Quantum bond vibrations in a C₁₇H₁₃⁻ skeleton with one five-membered ring and two six-membered rings

In a Su–Schrieffer–Heeger model without Coulomb terms, 18 π electrons in all, each of spin ½, move on 17 carbon atoms, bonded along 1–2–3–4–5–6–1, 4–10–11–12–13–14–15–16–17–13, 5–7–8–9–10. The one-electron matrix h has −t on each of the 19 bonds, and each t is the coordinate of its own untruncated oscillator, with the potential (t − 1)²/κ and the quantum ω. In units of an unstrained bond's hopping, κ = 1 and ω = 0.1. Enclose the ground energy E, counted from the free oscillators' zero-point energy.

Bounds are rounded outwards (lower ones down, upper ones up), and both terms of a bond's energy are rounded so as to lower it. The tables' gaps come from the printed numbers.

At t = 1, det(x + h) = (x − 1)(x + 1)(x² + x − 1)(x¹³ − x¹² − 16x¹¹ + 15x¹⁰ + 97x⁹ − 84x⁸ − 280x⁷ + 220x⁶ + 394x⁵ − 272x⁴ − 243x³ + 137x² + 47x − 18). The occupied Hückel levels are −2.376, −2.151, −1.724, −1.480, −1.159, −1.000, −0.752, −0.618, −0.287, which before rounding give −23.092. A Lewis structure that doubles 1–6, 3–4, 5–7, 8–9, 10–11, 12–13, 14–15, 16–17, at t = 2, gives E ≤ −8·3 = −24.

At any geometry the electrons' energy is at least −tr|X| + μ, with X = h − μ, and tr|X| ≤ tr(A + XA⁻¹X)/2 for every matrix A > 0. That is quadratic in the t's, so H lies above a set of softened harmonic oscillators. For μ = 0 and a diagonal A, each atom adds −A/2. A bond gains −ct², with c the mean of 1/A on its two atoms, and its ground energy is −c/(1 − κc) + (ω/2)(√(1 − κc) − 1).
A = 2.5, as in McClelland's bound, gives E ≥ −17·1.25 − 19(0.6667 + 0.0113) = −34.132. Better, take A = 2.4 on the 13 atoms with two bonds and 2.8 on the four atoms with three bonds:
nine bonds of type 2–2: c = 5/12, 1 − κc = 7/12, energy −0.7143 − 0.0119
eight bonds of type 2–3: c = 65/168, 1 − κc = 103/168, energy −0.6311 − 0.0109
two bonds of type 3–3: c = 5/14, 1 − κc = 9/14, energy −0.5556 − 0.01
So E ≥ −(13·2.4 + 4·2.8)/2 − 9·0.7262 − 8·0.642 − 2·0.5656 = −34.003.

From above, relaxing the bonds to t = 1 + κp, with p the bond order, moves the levels to −3.75, −3.44, −2.82, −2.42, −1.90, −1.57, −1.23, −1.06, −0.61, at an elastic cost of 7.275. From the unrounded levels, that determinant gives E ≤ −30.310, and mixing in states with one phonon and one electron–hole pair gives E ≤ −30.383 (40 ms). The unrounded levels' HOMO–LUMO gap goes from 0.800 to 1.599. The tables give upper minus lower bound relative to the upper bound's gain over Hückel, here 7.291. The choice A = |X|, with μ at the Fermi level, makes the inequality exact at one geometry. At the relaxed one its diagonal is 2.21, 2.20, 2.16, 2.45, 2.49, 2.14, 2.11, 2.22, 2.12, 2.43, 2.12, 2.12, 2.43, 2.11, 2.17, 2.17, 2.11. The first two rows are worked above, and each later bound is a separate certificate with a full matrix A.
A | E ≥ | gap
a number | −34.132 | 51%
by number of bonds | −34.003 | 50%
|X| with every t ≈ 1.61 | −31.226 | 12%
|X| at the relaxed geometry | −30.637 | 3.5%
optimized (80 ms) | −30.633 | 3.4%

At the relaxed geometry the comparison potential touches the true one and is convex, so for classical nuclei that geometry is the global minimum (to 10⁻⁶ in energy). The optimized A leaves frequencies of 0.50 to 0.79 times ω. Against the determinant it loses 0.323, 1.3% of that in the potential's minimum and 98.7% in zero-point energy, while the phonon admixture gains 0.073. Uncertified:
bonds | Hückel p | relaxed t | mean t in the lower bound
1–2 | 0.61 | 1.56 | 1.56
1–6 | 0.72 | 1.76 | 1.75
2–3 | 0.71 | 1.75 | 1.74
3–4 | 0.58 | 1.54 | 1.54
4–5 | 0.52 | 1.56 | 1.55
4–10 | 0.49 | 1.49 | 1.48
5–6 | 0.56 | 1.53 | 1.53
5–7 | 0.55 | 1.53 | 1.53
7–8 | 0.71 | 1.75 | 1.73
8–9 | 0.63 | 1.58 | 1.59
9–10 | 0.64 | 1.70 | 1.68
10–11 | 0.46 | 1.37 | 1.38
11–12 | 0.79 | 1.86 | 1.84
12–13 | 0.47 | 1.38 | 1.39
13–14, 13–17 | 0.57 | 1.59 | 1.58
14–15, 16–17 | 0.68 | 1.68 | 1.68
15–16 | 0.62 | 1.61 | 1.60

one change | range of relaxed t | E ≥, relaxed A | E ≥, optimized A | E ≤ | gap
ω = 0.03 | as above | −30.409 | −30.409 | −30.333 | 1.0%
ω = 0.3 | as above | −31.289 | −31.251 | −30.511 | 10%
ω = 0.5 | as above | −31.941 | −31.844 | −30.622 | 16%
ω = 1 | as above | −33.571 | −33.240 | −30.845 | 31%
κ = 0.1 | 1.05 to 1.08 | −23.853 | −23.853 | −23.820 | 4.5%
κ = 0.2 | 1.09 to 1.16 | −24.611 | −24.611 | −24.548 | 4.3%
κ = 0.3 | 1.13 to 1.24 | −25.368 | −25.367 | −25.276 | 4.2%
κ = 1.2 | 1.42 to 2.05 | −32.141 | −32.135 | −31.849 | 3.3%
κ = 1.5 | 1.49 to 2.34 | −34.398 | −34.390 | −34.053 | 3.1%